A triangle in the magnetic field B = 2

The vertices are (0, 0), (9, 1) and (2, 3). Bound the lowest eigenvalue λ₁ of the continuum (−i∇ − A)², with curl A = B and hard walls.

Bounds, including that on |A|, are rounded outwards (lower ones down, upper ones up). Percentages come from the printed bounds.

The flux is 2×12.5/2π = 3.98 quanta. Take A = B(−0.8y + 1.1, 0.2x − 0.6).

corner | A/B | squared
(0, 0) | (1.1, −0.6) | 1.57
(9, 1) | (0.3, 1.2) | 1.53
(2, 3) | (−1.3, −0.2) | 1.73

So |A| ≤ 1.32B, and by the triangle inequality no √λₙ moves faster than 1.32 per unit of B. If the bound so carried for level n exceeds Ritz value n − 1, Lehmann–Goerisch restores tight lower bounds below n. Each step thus spends at least one level. At B = 0, where Lehmann–Goerisch starts the chain from Liu's bound on a higher level, 2.4737 ≤ λ₁ ≤ 2.4738. Each row carries one bound to the next field, checks it against the Ritz value below it, and encloses λ₁ there.

at the old B | new B | carried bound | Ritz | λ₁
λ₃₀ ≥ 39.14 | 0.02 | (√39.14 − 0.0264)² ≥ 38.81 | λ₂₉ ≤ 38.08 | 2.473 to 2.474
λ₂₆ ≥ 34.24 | 0.04 | (√34.24 − 0.0264)² ≥ 33.93 | λ₂₅ ≤ 33.14 | 2.473 to 2.474
λ₂₄ ≥ 32.08 | 0.06 | (√32.08 − 0.0264)² ≥ 31.78 | λ₂₃ ≤ 30.59 | 2.474 to 2.475
λ₂₂ ≥ 29.62 | 0.08 | (√29.62 − 0.0264)² ≥ 29.33 | λ₂₁ ≤ 28.32 | 2.474 to 2.475
λ₂₀ ≥ 27.47 | 0.12 | (√27.47 − 0.0528)² ≥ 26.91 | λ₁₉ ≤ 25.85 | 2.475 to 2.476
λ₁₈ ≥ 25.27 | 0.2 | (√25.27 − 0.1056)² ≥ 24.21 | λ₁₇ ≤ 23.74 | 2.478 to 2.479
λ₁₆ ≥ 22.82 | 0.28 | (√22.82 − 0.1056)² ≥ 21.82 | λ₁₅ ≤ 21.57 | 2.483 to 2.484
λ₁₅ ≥ 21.37 | 0.36 | (√21.37 − 0.1056)² ≥ 20.40 | λ₁₄ ≤ 20.03 | 2.490 to 2.491
λ₁₄ ≥ 19.91 | 0.4 | (√19.91 − 0.0528)² ≥ 19.44 | λ₁₃ ≤ 19.17 | 2.494 to 2.495
λ₁₃ ≥ 19.07 | 0.5 | (√19.07 − 0.132)² ≥ 17.93 | λ₁₂ ≤ 17.74 | 2.505 to 2.506
λ₁₂ ≥ 17.63 | 0.64 | (√17.63 − 0.1848)² ≥ 16.11 | λ₁₁ ≤ 15.93 | 2.525 to 2.526
λ₁₀ ≥ 15.69 | 0.78 | (√15.69 − 0.1848)² ≥ 14.26 | λ₉ ≤ 14.14 | 2.550 to 2.551
λ₉ ≥ 14.08 | 0.92 | (√14.08 − 0.1848)² ≥ 12.72 | λ₈ ≤ 12.62 | 2.580 to 2.581
λ₈ ≥ 12.58 | 1.02 | (√12.58 − 0.132)² ≥ 11.66 | λ₇ ≤ 11.55 | 2.605 to 2.606
λ₇ ≥ 11.52 | 1.2 | (√11.52 − 0.2376)² ≥ 9.963 | λ₆ ≤ 9.845 | 2.655 to 2.656
λ₆ ≥ 9.835 | 1.32 | (√9.835 − 0.1584)² ≥ 8.866 | λ₅ ≤ 8.794 | 2.692 to 2.693
λ₅ ≥ 8.783 | 1.48 | (√8.783 − 0.2112)² ≥ 7.575 | λ₄ ≤ 7.452 | 2.748 to 2.749
λ₄ ≥ 7.448 | 1.72 | (√7.448 − 0.3168)² ≥ 5.819 | λ₃ ≤ 5.773 | 2.842 to 2.843
λ₃ ≥ 5.769 | 1.96 | (√5.769 − 0.3168)² ≥ 4.347 | λ₂ ≤ 4.249 | 2.949 to 2.950
λ₂ ≥ 4.247 | 2 | (√4.247 − 0.0528)² ≥ 4.032 | λ₁ ≤ 2.969 | 2.96824 to 2.96828

After 20 steps with 601 quintic functions (8.0 s), 2.96824 ≤ λ₁ ≤ 2.96828, a width of 0.0081% of the magnetic shift, which is about 2.96828 − 2.4737 = 0.49458. The Landau bound λ₁ ≥ B reaches 67% of λ₁, and the diamagnetic bound, which is the field-free 2.4737, reaches 83%. Uncertified, the field-free state has the position covariance C ≈ [0.548, 0.009; 0.009, 0.182], so its shift B² det C/tr C ≈ 0.546 in the best linear gauge is 1.10 times the true one.